A lower bound worked in full for mercaptosilylene (HSiSH) with its H1–Si–S–H2 dihedral at 150°, (4e, 3o)

The model geometry is planar Cs, with these bond lengths in Å: Si–S 2.13; Si–H1 1.53; S–H2 1.35. Angles: H1–Si–S 89°, H2–S–Si 98°. Dihedral: H1–Si–S–H2 180°. From there the two halves turn rigidly about Si–S, until the dihedral H1–Si–S–H2 is 150°. H is the Coulomb Hamiltonian of 4 electrons in the 3 natural orbitals of a singlet CASSCF/cc-pVDZ solution, with 14 inner orbitals kept full.

Orbitals (main atomic weights):
1: S 3p
2: on Si; Si 3s 61%, Si 3p 37%
3: Si 3p

With E_pq = Σ_σ a†_pσ a_qσ, and leaving out the constant energy of the nuclei and inner orbitals, H = Σ h_pq E_pq + ½ Σ (pq|rs)(E_pq E_rs − δ_qr E_ps). The integrals below, rounded to whole millihartrees (mEh), define this finite model, whose lower bounds say nothing about the continuum. Those not related to them by permutation symmetry are zero.
h₁₁ = −1246, h₂₂ = −1251, h₃₃ = −1019, h₁₂ = −8, h₁₃ = 17, h₂₃ = −3
(11|11) = 428, (22|22) = 436, (33|33) = 430, (11|22) = 211, (11|33) = 226, (22|33) = 411
(12|12) = 4, (13|13) = 19, (23|23) = 97
(11|12) = −5, (11|13) = 43, (12|13) = −2, (12|22) = 4, (12|23) = −15, (12|33) = 3, (13|22) = −37, (13|23) = 1, (13|33) = −40, (22|23) = 1

Enclose its lowest singlet energy E by a trial state and a certificate short enough to check.

Energy bounds are rounded outwards (lower ones down, upper ones up), and floors on eigenvalues are rounded down. Gaps come from the printed energies.

The determinant Φ with occupations |220⟩ has E₀ = 2h₁₁ + 2h₂₂ + (11|11) + (22|22) + 4(11|22) − 2(12|12) = −3294. These orthogonal functions have its spin:
E₃₂²Φ/2, with coupling to Φ (23|23) = 97, lies −2h₂₂ + 2h₃₃ − (22|22) + (33|33) − 4(11|22) + 4(11|33) + 2(12|12) − 2(13|13) = 488 above it
E₃₁²Φ/2, with coupling to Φ (13|13) = 19, lies −2h₁₁ + 2h₃₃ − (11|11) + (33|33) − 4(11|22) + 4(22|33) + 2(12|12) − 2(23|23) = 1070 above it
On Φ and these, H − E₀ has the lower triangle [0; 97, 488; 19, 4, 1070]. The coefficients 1, −0.19, −0.02 give E ≤ −3294 − 19.5448/1.0365 ≤ −3312.85. Full CI, which is numerically exact, gives E ≤ −3312.870, so the correlation energy E₀ − E is 18.870 mEh.

On 4 electrons, H is a sum over pairs of K = (h + h′)/3 + v, where h and h′ act on the pair's two electrons and v is their repulsion. A singlet has on average 3 singlet and 3 triplet pairs. Each costs at least K's lowest eigenvalue for its spin (the D condition). The normalized pair 11 has 2×(−1246)/3 + 428 = −402.7, and 12 has (−1246 − 1251)/3 + 211 ± 4. Here are K's blocks, as rounded lower triangles, each with a floor on its eigenvalues that was proved by exact elimination.
Singlet 11, 12, 13, 22, 23, 33: [−402.7; −10.8, −617.3; 68.8, −3.0, −510.0; 4.0, 1.9, −21.2, −398.0; −2.8, −46.3, 1.3, 0, −248.7; 19.0, 1.4, −48.6, 97.0, −1.4, −249.3] ≥ −623.7
Triplet 12, 13, 23: [−625.3; 1.0, −548.0; 16.3, −0.7, −442.7] ≥ −626.8
So E ≥ −3×623.7 − 3×626.8 = −3751.5, a gap of 2324% of the correlation energy.

Holes give the Q condition. The full shell has the Fock elements F₁₁ = −1246 + 428 + 2×211 − 4 + 2×226 − 19 = 33, F₂₂ = −1251 + 436 + 2×211 − 4 + 2×411 − 97 = 328, F₃₃ = −1019 + 430 + 2×226 − 19 + 2×411 − 97 = 569, F₁₂ = −4 and F₁₃ = −39, and the energy tr(h + F) = −2586. Its 2 holes have −F for h and the same repulsion, and form one singlet pair.
Singlet 11, 12, 13, 22, 23, 33: [362.00; −1.41, −146.00; 115.97, −2.00, −357.00; 4.00, 11.31, −21.21, −220.00; −2.83, −13.00, 8.00, 1.41, −389.00; 19.00, 1.41, −1.41, 97.00, 0, −708.00] ≥ −726.88
So E ≥ −2586 − 726.88 = −3312.88, which is exact but for rounding, since any state of one pair is allowed.